Three electrons on a ring with a well

Three electrons (ħ = m = 1) move in the continuum on a ring of circumference 4, with −2 ≤ x ≤ 2, in the potential v(x) = −0.5χ[−0.5, 0.5], where χ is 1 on its interval and 0 elsewhere. They have the softened Coulomb repulsion w(r) = 1/√(r² + 1) along the chord r = (4/π)|sin(πΔx/4)|. E is the lowest doublet without flux. What does a flux Φ of half a quantum do?

Bounds, including those on w and one-electron levels, are rounded outwards (lower ones down, upper ones up). Tabulated gaps come from the printed numbers.

The lowest one-electron levels are:
Φ | orbital | free wavenumber | energy to first order in v | certified at least
0 | 1 | 0 | 0 − 0.125 | −0.151
0 | 2, 3 | ±(1/2)π | 1.234 − 0.125 ± 0.080 | 1.045, 1.185
0 | 4, 5 | ±π | 4.935 − 0.125 ± 0 | 4.807, 4.816
½ | 1, 2 | ±(1/4)π | 0.308 − 0.125 ± 0.113 | 0.054, 0.295
½ | 3, 4 | ±(3/4)π | 2.776 − 0.125 ± 0.038 | 2.625, 2.685
Dropping w gives E ≥ −2 × 0.151 + 1.045 = 0.743, and w ≥ w(4/π) ≥ 0.617 for each of three pairs raises that to 2.594.

A preliminary trial state gives E ≤ 2.98. Bazley's inequality w ≥ P[P(w + c)⁻¹P]⁻¹P − c holds for any projection P and shift c > 0. If P keeps the orbital products with energy under the cutoff 2.98 + 3c, all others stay at or above 2.98, and a finite matrix gives the bound. Projected singly, the pairs in the orbitals (1,1,2), even or odd under exchange, would trade means for harmonic means:
pair | number | ⟨w⟩ | 1/⟨1/(w + 0.1)⟩ − 0.1
(1,1) even | 1 | 0.782 | 0.762
(1,2) odd | 1.5 | 0.770 − 0.089 ≈ 0.681 | 0.674
(1,2) even | 0.5 | 0.770 + 0.089 ≈ 0.859 | 0.844
First order is about 0.743 + 0.782 + 1.5 × 0.681 + 0.5 × 0.859 ≈ 2.976. The cutoff 3.28 keeps seven doublets and gives 2.950. The best trial state's main configurations in the first eight orbitals have these uncertified weights.
orbitals | energy | in that matrix's lowest state | in the best trial state
(1,1,2) | −2 × 0.151 + 1.045 = 0.743 | 0.9999 | 0.9984
(2,3,3) | 1.045 + 2 × 1.185 = 3.415 | left out | 0.0010
(1,2,5) | −0.151 + 1.045 + 4.816 = 5.710 | left out | 0.0002
(1,3,4) | −0.151 + 1.185 + 4.807 = 5.841 | left out | 0.0002
all others | – | 0.0001 | 0.0002

Rayleigh–Ritz gives upper bounds, and gaps are relative to w's effect, 2.23.
c | cutoff | states | lower | upper | gap | time
0.1 | 3.28 | 7 | 2.950 | 2.976 | 1.2% | 50 ms
1 | 5.98 | 18 | 2.96981 | 2.97045 | 0.029% | 60 ms
3 | 11.98 | 44 | 2.97024 | 2.97036 | 0.0054% | 90 ms
7 | 23.98 | 120 | 2.9703246 | 2.9703334 | 0.00039% | 0.12 s
At the fixed cutoff 11.98, c = 0.15 gives 2.969930, c = 1.5 gives 2.970178, c = 3 gives 2.970247 and c = 3.3 gives only the omitted states' 11.98 − 3 × 3.3 = 2.08. Altogether 2.9703246 ≤ E ≤ 2.9703334. Even without w, the enclosures of the orbital energies would leave a gap of 6.7×10⁻⁶.

The same method encloses the other states.
state | bound without w | main orbitals and weight | lower | upper | minus E
lowest quartet at Φ = 0 | 2.079 | (1,2,3), over 99% | 4.2029393 | 4.2029486 | [1.2326059, 1.2326240]
lowest doublet at Φ = ½ | 0.403 | (1,1,2), over 99% | 2.6383698 | 2.6383797 | [−0.3319636, −0.3319449]
lowest quartet at Φ = ½ | 2.974 | (1,2,3), over 99% | 5.0959320 | 5.0959395 | [2.1255986, 2.1256149]
The flux lowers the ground state by between 0.3319449 and 0.3319636. The ground state is a doublet at both fluxes.

Other repulsions give:
w | ground state at Φ = 0 | at Φ = ½ | shift
0.1/√(r² + 1) | doublet [0.96733, 0.96735] | doublet [0.62741, 0.62743] | [−0.33994, −0.33990]
0.25/√(r² + 1) | doublet [1.30179, 1.30181] | doublet [0.96331, 0.96333] | [−0.33850, −0.33846]
0.5/√(r² + 1) | doublet [1.85866, 1.85868] | doublet [1.52247, 1.52249] | [−0.33621, −0.33617]
1.5/√(r² + 1) | doublet [4.07937, 4.07938] | doublet [3.75120, 3.75122] | [−0.32818, −0.32815]